Weighted clusters for a Kitaev-type model in a field on the hyperoctagon lattice, K = (−1, −1, −1, −1), h = 0.4

Spins 1/2 with Pauli matrices σ = (X, Y, Z) sit on the infinite hyperoctagon lattice (the cubic three-coordinated net (10,3)-a). Its 3D cell has twelve sites (A1 to A8, B1 to B4), and B3(−1,1,0) is B3 shifted by (−1,1,0) cells. Each cell's 18 bonds form four symmetry classes:
class 1, K₁ = −1: x-bonds A1–B1, A2–B2, A4–B4, A8–B3(−1,1,0); z-bonds A3–B1, A5–B3, A6–B2, A7–B4 (making three-site paths)
class 2, K₂ = −1: y-bonds A1–A2, A3–A7(0,−1,1), A4–A8, A5–A6(0,−1,1) (making dimers)
class 3, K₃ = −1: x-bonds A3–A5(0,1,0), A6–A7(1,−1,0); z-bonds A1–A8(0,−1,0), A2–A4 (making dimers)
class 4, K₄ = −1: y-bonds B1–B3, B2–B4(1,0,0) (making dimers)
H = Σ K σᵞᵢσᵞⱼ − h Σ (Xᵢ + Yᵢ + Zᵢ) counts each bond once, with h = 0.4. Here γ is the bond's own axis. Bound the ground-state energy per site, e.

Bounds are rounded outwards (lower ones down, upper ones up), and the levels in the term-by-term sum down. Gaps and percentages come from the printed numbers.

Let k₁, k₂, k₃, k₄ be the means of ⟨σᵞσᵞ⟩ over each class and m(A), m(B) those of ⟨X + Y + Z⟩ over each letter's sites. Then e = −(2/3)k₁ − (1/3)k₂ − (1/3)k₃ − (1/6)k₄ − (4/15)m(A) − (2/15)m(B). A symmetry that permutes the bonds' axes permutes X, Y and Z with them, by a rotation that includes time reversal if the permutation is odd. One bond is diagonal in Bell states, with levels 1, 1, −1, −1. X + Y + Z is ±√3. Term by term, e ≥ −(3/2) × 1 − 0.6929 = −2.1929.

Any state bounds e from above. These repeat a unit along the given cell vectors, perhaps with commuting or disjoint gates on top, so that interval arithmetic can evaluate them on the infinite lattice.
optimized unit | repeated by | e ≤
twelve unentangled spins | (1,0,0) (0,1,0) (0,0,1) | −1.1928
twelve spins with 18 commuting gates exp(−iθSᶻSᶻ), one a bond, in local axes | (1,0,0) (0,1,0) (0,0,1) | −1.2984
two 12-site clusters | (1,1,−2) (1,0,0) (0,1,0) | −1.2790
two 12-site clusters joined by six 4-site gates | (1,1,−2) (1,0,0) (0,1,0) | −1.3126

For Anderson's cluster bound, spread one cell's total couplings, −8 for k₁, −4 for k₂, −4 for k₃, −2 for k₄, −3.2 for m(A) and −1.6 for m(B), over the matching terms in a cluster, to make an operator W. Averaged over its symmetry copies, ⟨W⟩ = 12e in the ground state, so e ≥ λ/12 for its lowest eigenvalue λ. The weights can be tuned, and other terms added with weights that cancel over equivalent places, since neither changes that average. These are four of 20 clusters tried with tuned weights, each the best trade-off of bound and simplicity in its size range, except II, picked as a weaker contrast:
I, A1 with its three neighbours and three further sites: A1, A2, A8(0,−1,0), B1, A3, A4, B3
II, a class-1 bond with its four neighbours and one further site: A1, B1, A2, A3, A8(0,−1,0), B3, A5
III, A1 with its three neighbours and five further sites: A1, A2, A8(0,−1,0), B1, A3, A4, B2, B3(−1,0,0), B3
IV, a class-2 bond with its four neighbours and four further sites: A1, A2, A4, A8(0,−1,0), B1, B2, A3, A6, B3, B4(1,0,0)

The table has certified lower bounds on e, with the number of free weights in brackets. The gap is from a row's best bound to the best trial state's energy, relative to that energy's magnitude, 1.3126.
cluster | sites | bonds by class | equal weights | tuned weights | added one- and two-site terms | gap | seconds
I | 7 | 2+1+2+1 | −1.4616 | −1.4251 (7) | −1.3245 (74) | 0.91% | 3
II | 7 | 3+1+1+1 | −1.5023 | −1.4296 (7) | −1.3254 (77) | 0.98% | 2
III | 9 | 4+1+2+1 | −1.4484 | −1.4026 (11) | not run | 6.9% | 0.7
IV | 10 | 4+1+2+2 | −1.4406 | −1.3985 (4) | −1.3221 (42) | 0.72% | 6
On IV, tuned weights close 33% of the gap from −1.4406 and added one- and two-site terms 60%.

Number the sites of III from 1 to 9. Each row's terms share its weight evenly.
for | terms | equal weight | mean in a ground state of that W | tuned weight
k₁ | 1–4 | −2 | 0.331 | −4.4
k₁ | 2–7 | −2 | 0.500 | −1.3
k₁ | 3–8 | −2 | 0.801 | −0.6
k₁ | 4–5 | −2 | 0.604 | −1.7
k₂ | 1–2 | −4 | 0.647 | −4
k₃ | 1–3 | −2 | 0.401 | −2.7
k₃ | 2–6 | −2 | 0.470 | −1.3
k₄ | 4–9 | −2 | 0.649 | −2
m(A) | 1 | −0.64 | 1.443 | −2
m(A) | 2 | −0.64 | 1.521 | −0.3
m(A) | 3 | −0.64 | 1.476 | −0.4
m(A) | 5 | −0.64 | 1.575 | −0.3
m(A) | 6 | −0.64 | 1.626 | −0.2
m(B) | 4 | −0.4 | 1.495 | −0.7
m(B) | 7 | −0.4 | 1.575 | −0.3
m(B) | 8 | −0.4 | 1.406 | −0.1
m(B) | 9 | −0.4 | 1.506 | −0.5
Equal weights let k₁ be 0.331 on 1–4 but 0.801 on the equivalent 3–8. Tuning gives these two terms the weights −4.4 and −0.60, and both means become 0.511 in a mixture of the tuned W's lowest states. With these rounded weights, interval Cholesky factorization proves W ≥ −16.8340, so e ≥ −1.4029. The table's −1.4026 comes from a separate certificate, with the weights tuned to seven decimals.

The best lower bound is the table's entry for IV with added one- and two-site terms, whose certificate isn't printed. So −1.3221 ≤ e ≤ −1.3126, which is 0.1198 to 0.1293 below the unentangled state's −1.1928. Diagonalizing 12 sites with periods (1,0,0) (0,1,0) (0,0,1) gives an uncertified −1.3163.
uncertified mean | optimum of cluster IV | best trial state | difference × coefficient in e
k₁ | 0.4655 | 0.4528 | 0.0085
k₂ | 0.4652 | 0.4532 | 0.0040
k₃ | 0.4756 | 0.4516 | 0.0080
k₄ | 0.4729 | 0.4503 | 0.0038
m(A) | 1.5487 | 1.5849 | −0.0097
m(B) | 1.5475 | 1.5864 | −0.0052
The last column adds up to 0.0094, which differs from cluster IV's gap of 0.0095 owing to rounding.

Retuning cluster I, without added terms, at other values of h gives these bounds, beside some of its uncertified means:
h | e ≥ | m(A) | m(B)
0 | −0.8661 | 0.03 | 0.01
0.2 | −1.1247 | 1.42 | 1.49
0.6 | −1.7400 | 1.59 | 1.62
0.8 | −2.0628 | 1.62 | 1.64
1.2 | −2.7220 | 1.66 | 1.67
Used as a trial state at another h, the original ground state has energy e + (−(2/3)m(A) − (1/3)m(B))(h − 0.4), which can't be below that row's bound. Since e ≤ −1.3126, h = 0 gives (2/3)m(A) + (1/3)m(B) ≥ (−0.8661 + 1.3126)/0.4 ≥ 1.116.